Stark shift of singlet ClSiI at 120 kV/cm

Treat singlet ClSiI as a rigid rotor with principal axes a, b and c, ignoring nuclear spin. Its calculated dipole (B3LYP/def2-TZVPPD) is 0.27 D along the a axis and 0.94 D along the b axis. With no angular momentum about the field, a state is a function of the field's direction n = (x, y, z) in the frame (a, b, c). In GHz, with its rounded rotational constants, a coupling of 0.5034 per D·kV/cm and L = −i n×∇ on the unit sphere,

H = 11.9 L_x² + 1.26 L_y² + 1.14 L_z² − 16.3x − 56.8y.

Bound its lowest eigenvalue E, and how well 120 kV/cm orients the dipole. All claims are about this model, not about experiment.

Bounds, including derived ones and any figure marked "at least", are rounded outwards (lower ones down, upper ones up), and the field term's minimum is rounded down. Gaps and percentages come from the printed bounds.

The field term alone gives E ≥ −59.0926. To use the kinetic energy, take Barta's bound E ≥ min Hψ/ψ with ψ = exp(k·n). The linear part of this local energy is (2.4k_x − 16.3)x + (13.04k_y − 56.8)y, when k_z = 0, and the rest is −11.9(n×k)_x² − 1.26(n×k)_y² − 1.14(n×k)_z². Cancelling the linear part, with k ≈ (6.79, 4.36, 0), proves E ≥ −284, worse than before. The better choice k = (0.7, 1.4, 0) has

Hψ/ψ ≈ −14.62x − 38.544y − 2.234x² + 2.234xy − 0.559y² − 23.941z².

Add 23.95(x² + y² + z² − 1), which is zero, and complete the squares:

21.72(x + 0.05145y − 0.3366)² + 23.33(y − 0.8098)² + 0.0086z² − 41.713.

Done in exact fractions, this gives E ≥ −41.72.

From above, k = (1, 2, 0) has |⟨n⟩| = coth 2|k| − 1/(2|k|) = 0.77665, with |k| = 2.2361, and energy (0.77665/2.2361)(1.2·1² + 6.52·2² − 16.3·1 − 56.8·2). Hence E ≤ −35.6.

For a convergent ladder, keep the spherical harmonics up to J, and within the rest replace the field term by its minimum, about −59.0926. That lowers H and leaves only shell J + 1 coupled; higher shells lie above 1.14(J + 2)(J + 3) − 59.0926. At J = 0 the coupled levels solve E = −16.3²/[3(−56.69 − E)] − 56.8²/[3(−46.05 − E)], the rest of shell 1 lies at −45.93, and the bound is the least of all these.

J | lower | Ritz (upper) | gap/|E| | time
0 | −66 | 0 | 178% | 4 ms
1 | −59 | −28 | 84% | 4 ms
2 | −53 | −35 | 49% | 4 ms
3 | −43.6 | −36.7 | 19% | 5 ms
4 | −37.43 | −37.03 | 1.1% | 6 ms
5 | −37.103 | −37.085 | 0.049% | 8 ms
6 | −37.09193 | −37.09098 | 0.0026% | 10 ms
7 | −37.091454 | −37.091412 | 0.00011% | 10 ms
8 | −37.091437 | −37.091434 | 8.1×10⁻⁶% | 20 ms

So the exponentials miss E by 12% from below and 4.0% from above, and the ladder passes them at J = 4 and J = 3. Second-order perturbation theory, −(16.3²/2.4 + 56.8²/13.04)/3 = −119.4, is too low by at least 82. Harmonic libration about the field, with quanta 11.61 and 36.20, gives half their sum less 59.0926, or −35.19, too high by at least 1.9. Taken alone, the dipole along a gives [−10.663, −10.662] and the dipole along b gives [−34.557, −34.556]; their sum is too low by at least 8.1.

E is concave in the field, and its slope against the relative field is −√(16.3² + 56.8²)⟨cos⟩, for the angle between dipole and field. At 118.8 and 121.2 kV/cm it is at least −36.62151 and −37.562, against at most −37.09143 midway. So (−36.62151 + 37.09143)/0.01 ≤ √(16.3² + 56.8²)⟨cos⟩ ≤ (−37.09143 + 37.562)/0.01, and for singlet ClSiI ⟨cos⟩ lies in [0.7952, 0.7964]. The last Ritz state has ⟨n⟩ = (0.303, 0.741, 0), uncertified, for a dipole along (0.276, 0.961, 0). The next eigenvalue of this H, 2.4 above E without a field, lies in [−26.50933, −26.50929] by the last row's matrices, which is 10.5821 to 10.5822 above it.

Gaps and ratios use the printed bounds unless stated. Intermediate decimals and uncertified values are each rounded from full precision. The comparisons with E use the table's best bounds, which are tighter than the worked exponentials'.